Delsarte–Yudin bounds for 128 axes on ℝP⁴ with the Gaussian core exp(−12r²)

N = 128 undirected axes in ℝ⁵ act as classical particles. Two at an angle θ have the distance r = sin θ. The energy E sums exp(−12r²) over all 8128 pairs, and E₀ is its minimum.

Bounds are rounded outwards (lower ones down, upper ones up). Gaps come from the printed bounds.

With t = cos²θ, a pair has f(t) = exp(12t − 12). The zonal polynomials of ℝP⁴ are P₁ = (5t − 1)/4, P₂ = (21t² − 14t + 1)/8, P₃ = (429t³ − 495t² + 135t − 5)/64, P₄ = (2431t⁴ − 4004t³ + 2002t² − 308t + 7)/128, P₅ = (29393t⁵ − 62985t⁴ + 46410t³ − 13650t² + 1365t − 21)/512, P₆ = (185725t⁶ − 490314t⁵ + 479655t⁴ − 213180t³ + 42075t² − 2970t + 33)/1024, … By the addition theorem, each structure factor S_k = 1 + (1/64) Σ_pairs P_k(t) is a sum of squares. For h = Σ c_k P_k,
E = 8192 c₀ − 64 h(1) + Σ_pairs (f − h) + 64 Σ_(k≥1) c_k S_k,
so E₀ ≥ 8192 c₀ − 64 h(1) if h ≤ f and c₁, c₂, … ≥ 0.

Where should h touch f? The uniform moments are ⟨t^j⟩ = 1/5, 3/35, 1/21, 1/33, 3/143, 1/65, … If S₁ to S_m vanished, a particle's 127 partners would have Σ t^j = 128⟨t^j⟩ − 1 = 123/5, 349/35, 107/21, 95/33, 241/143, 63/65, … up to j = m. Rule m, the Gauss or Radau quadrature for these sums, puts w partners at each root t of a polynomial. As f's derivatives are nonnegative, its Hermite interpolant there is an h ≤ f. Each has c_k ≥ 0, and proves E₀ ≥ 64 Σ w f. The last column is the rule's own 1 + Σ w P_(m+1)(t), which no real configuration can make negative. All entries are calculated from the unrounded t and w.
m | polynomial | t (w) | f(t) | lower bound | S_(m+1)
1 | 635t − 123 | 0.194 (127) | 6.280×10⁻⁵ | 0.5 | −14
2 | t(861t − 349) | 0 (66.31), 0.405 (60.69) | 6.144×10⁻⁶, 0.0007960 | 3.11 | −7.1
3 | 2373t² − 1442t + 93 | 0.073 (93.84), 0.534 (33.16) | 1.482×10⁻⁵, 0.003742 | 8.02 | −3.3
4 | t(3069t² − 2370t + 325) | 0 (41.77), 0.178 (62.61), 0.594 (22.62) | 6.144×10⁻⁶, 5.220×10⁻⁵, 0.007653 | 11.30 | −0.10
5 | 12441t³ − 9735t² + 1395t − 5 | 0.004 (44.07), 0.184 (60.55), 0.595 (22.38) | 6.421×10⁻⁶, 5.560×10⁻⁵, 0.007774 | 11.36 | 5.2
At m = 6, the rule has a root outside (0, 1). Rule 5 has S₇ = −1.8, S₈ = 0.73, S₉ = 1.7, S₁₀ = 0.77, S₁₁ = 1.6.

For an explicit h of degree 5, round the nodes to 0.004, 0.004, 0.184, 0.184, 0.595, 0.595 (doubled where h is tangent). Calculated unrounded and shown to 6 decimals, f's divided differences are
order 0: 0.000006, 0.000006, 0.000056, 0.000056, 0.00775, 0.00775
order 1: 0.000077, 0.000275, 0.000671, 0.018722, 0.093006
order 2: 0.001096, 0.0022, 0.043919, 0.18074
order 3: 0.006132, 0.070591, 0.332897
order 4: 0.109068, 0.443835
order 5: 0.566442
h = 0.000006 + 0.000077(t − 0.004) + 0.001096(t − 0.004)² + 0.006132(t − 0.004)²(t − 0.184) + 0.109068(t − 0.004)²(t − 0.184)² + 0.566442(t − 0.004)²(t − 0.184)²(t − 0.595)
= 0.000006 + 0.000141t − 0.00863t² + 0.112701t³ − 0.440947t⁴ + 0.566442t⁵
= 0.003183 + 0.032285 P₁ + 0.070396 P₂ + 0.073288 P₃ + 0.040693 P₄ + 0.009867 P₅.
Here f − h = (t − 0.004)²(t − 0.184)²(t − 0.595)² f⁽⁶⁾(ξ)/720 ≥ 0, h(1) = 0.229712 and E₀ ≥ 11.3.

Rule 5 violates S₇ ≥ 0. Linear programs go further, with h ≤ f proved in interval arithmetic.
degree | k > 5 held at S_k ≈ 0 | nearest shells t (w) with w ≥ 0.01, uncertified | lower bound | next S_k ≤ −0.002 (k ≤ 20) | seconds
7 | 7 | 0.015 (51.69), 0.203 (53.85), 0.6 (21.46) | 11.609 | S₈ = −0.96 | 0.04
8 | 7, 8 | 0.074 (31.96), 0.23 (42.35), 0.604 (20.75) | 11.762 | S₁₁ = −0.13 | 0.04
11 | 7, 8, 11 | 0.077 (31.09), 0.23 (41.83), 0.604 (20.73) | 11.764 | – | 0.04

The best of 768 numerical descents has, numerically, 21 kinds of site, with t from 0 to 0.677. Its verified energy gives 11.764 ≤ E₀ ≤ 12.506. Relative to the upper bound, the gap is 96% at degree 1, 75% at 2, 36% at 3, 9.6% at 4, 9.2% at 5, 7.2% at 7, 5.9% at 8 and 5.9% at 11.

Of the remaining gap of 0.742, Σ (f − h) supplies 58.4% (all shares are uncertified, and from unrounded values). Here the trial's pairs are assigned to the relaxed optimum's nearest shell in t:
r | partners, relaxed | partners, trial | share of gap
0.629 | 20.7 | 20.34 | 48.2%
0.877 | 41.8 | 39.92 | 9.7%
0.961 | 31.1 | 28.31 | 0.4%
0.999 | 33.4 | 38.42 | 0.1%
The S_k supply 41.6%. Forbidding P_k at degree 11 adds the last column to the relative gap. A 0 means zero within the solvers' tolerance.
k | c_k | relaxed S_k | trial S_k | share of gap | loss
1 | 0.0280 | 0 | 0.0076 | 1.8% | 93%
2 | 0.0584 | 0 | 0.0033 | 1.6% | 87%
3 | 0.0553 | 0 | 0.0079 | 3.8% | 65%
4 | 0.0233 | 0 | 0.035 | 7.0% | 26%
5 | 0 | 0.51 | 0.84 | 0% | 0
6 | 0 | 3.7 | 2.9 | 0% | 0
7 | 0.00529 | 0 | 0.35 | 16.2% | 3.2%
8 | 0.00326 | 0 | 0.31 | 8.7% | 1.2%
9 | 0 | 0.92 | 1.0 | 0% | 0
10 | 0 | 2.4 | 1.4 | 0% | 0
11 | 0.000269 | 0 | 1.1 | 2.5% | 0.018%

No slack term can exceed the gap, so a ground state has every r ≥ 0.08 (by interval bounds on the last f − h; the trial's least is 0.568) and S₁ ≤ 0.742/(64c₁) ≤ 0.42.